The one-dimensional exponential model of He₂

Four electrons on a continuous line repel by w(r) = exp(−r/2), in atomic units. Fixed nuclei of charges 2 and 2 at x = −0.75 and 0.75 attract each with v(x) = −2 exp(−|x + 0.75|/2) − 2 exp(−|x − 0.75|/2). E is the lowest singlet, and E′ the lowest triplet. Nuclear repulsion is not included.

Bounds, including those on v, orbital energies and Onsager's cost, are rounded outwards (lower ones down, upper ones up). Gaps and the percentage recovered come from the printed numbers.

Cutting the line at ±21 with Neumann conditions can only lower E, and v ≥ −0.001 outside. With one, two, three or four electrons out there, their repulsion dropped and the rest bounded as below, the energy is at least −5.083 − 0.001 = −5.084, −4.304 − 2 × 0.001 = −4.306, −2.476 − 3 × 0.001 = −2.479 or −4 × 0.001 = −0.004. So a lower bound for |x| < 21 holds on the whole line, up to −5.084.

At the nuclei, v(0.75) = −2 exp(−0.75) − 2 = −2.945. Inside the cuts, orbitals 1 to 5 have energies of at least −2.476, −1.696, −0.993, −0.595, −0.290. Dropping w gives E ≥ −2 × 2.476 − 2 × 1.696 = −8.344.

Onsager: w is positive definite, so the four electrons with countercharges 1.4 and 1.4 at −0.75 and 0.75 have energy ≥ 0, self-terms included. In place of their repulsion, v becomes −0.6 exp(−|x + 0.75|/2) − 0.6 exp(−|x − 0.75|/2), at a cost of ½(4 + 1.4² + 1.4²)w(0) + 1.96w(1.5) ≤ 4.886. The new levels inside the cuts give E ≥ −2 × 0.650 − 2 × 0.280 − 4.886 = −6.746, recovering 55% of w's effect (about 2.93).

A preliminary trial state gives E ≤ −5.41. Bazley's inequality w ≥ P[P(w + c)⁻¹P]⁻¹P − c holds for any projection P and shift c > 0. If P keeps the orbital products with energy under the cutoff −5.41 + 6c, all others stay at or above −5.41, and a finite matrix gives the bound. Projected singly, the pairs in the orbitals (1,1,2,2), even or odd under exchange, would trade means for harmonic means:
pair | number | ⟨w⟩ | 1/⟨1/(w + 0.02)⟩ − 0.02
(1,1) even | 1 | 0.671 | 0.600
(1,2) odd | 3 | 0.550 − 0.118 ≈ 0.432 | 0.374
(1,2) even | 1 | 0.550 + 0.118 ≈ 0.668 | 0.588
(2,2) even | 1 | 0.520 | 0.376
First order is about −8.344 + 0.671 + 3 × 0.432 + 0.668 + 0.520 ≈ −5.189. The cutoff −5.29 keeps 77 singlets and gives −5.457. The best trial state's main configurations in the first eight orbitals have these uncertified weights.
orbitals | energy | in that matrix's lowest state | in the best trial state
(1,1,2,2) | −2 × 2.476 − 2 × 1.696 = −8.344 | 0.7703 | 0.7516
(1,1,2,4) | −2 × 2.476 − 1.696 − 0.595 = −7.243 | 0.1685 | 0.1805
(1,2,2,3) | −2.476 − 2 × 1.696 − 0.993 = −6.861 | 0.0411 | 0.0435
(1,1,3,3) | −2 × 2.476 − 2 × 0.993 = −6.938 | 0.0148 | 0.0163
(1,1,4,4) | −2 × 2.476 − 2 × 0.595 = −6.142 | 0.0024 | 0.0033
(1,2,3,4) | −2.476 − 1.696 − 0.993 − 0.595 = −5.760 | 0.0013 | 0.0019
(1,1,3,5) | −2 × 2.476 − 0.993 − 0.290 = −6.235 | 0.0005 | 0.0006
all others | – | 0.0011 | 0.0023

Rayleigh–Ritz with walls at ±21 gives upper bounds, and gaps are relative to w's effect, 2.93.
c | cutoff | Neumann states | lower | upper | gap | time
0.02 | −5.29 | 77 | −5.457 | −5.414 | 1.5% | 0.11 s
0.15 | −4.51 | 237 | −5.436 | −5.416 | 0.68% | 0.19 s
0.3 | −3.61 | 682 | −5.4280 | −5.4180 | 0.34% | 0.47 s
With fewer states, Neumann cuts at ±2 give −5.835 inside but only −7.613 outside, and walls there give −3.926. Neumann cuts at ±6 give −5.427 inside and −5.294 outside, and walls there give −5.416. Altogether −5.427 ≤ E ≤ −5.4180, with the lower bound from the cuts at ±6.

The same method encloses the other state.
state | bound without w (inside the cuts) | main orbitals and weight | lower | upper | minus E
lowest triplet | −7.641 | (1,1,2,3), 55% | −5.1789 | −5.1698 | [0.2391, 0.2572]

Moving the two nuclei gives:
distance | nuclear repulsion | that plus E | E′ − E
0.5 | 4w(0.5) = 3.1152 | [−2.716, −2.704] | [0.139, 0.169]
1 | 4w(1) = 2.4261 | [−3.223, −3.212] | [0.180, 0.208]
1.5 | 4w(1.5) = 1.88947 | [−3.5376, −3.5285] | [0.2391, 0.2572]
2 | 4w(2) = 1.4715 | [−3.732, −3.717] | [0.286, 0.314]
3 | 4w(3) = 0.8925 | [−3.896, −3.881] | [0.360, 0.390]
The total falls at each step outwards.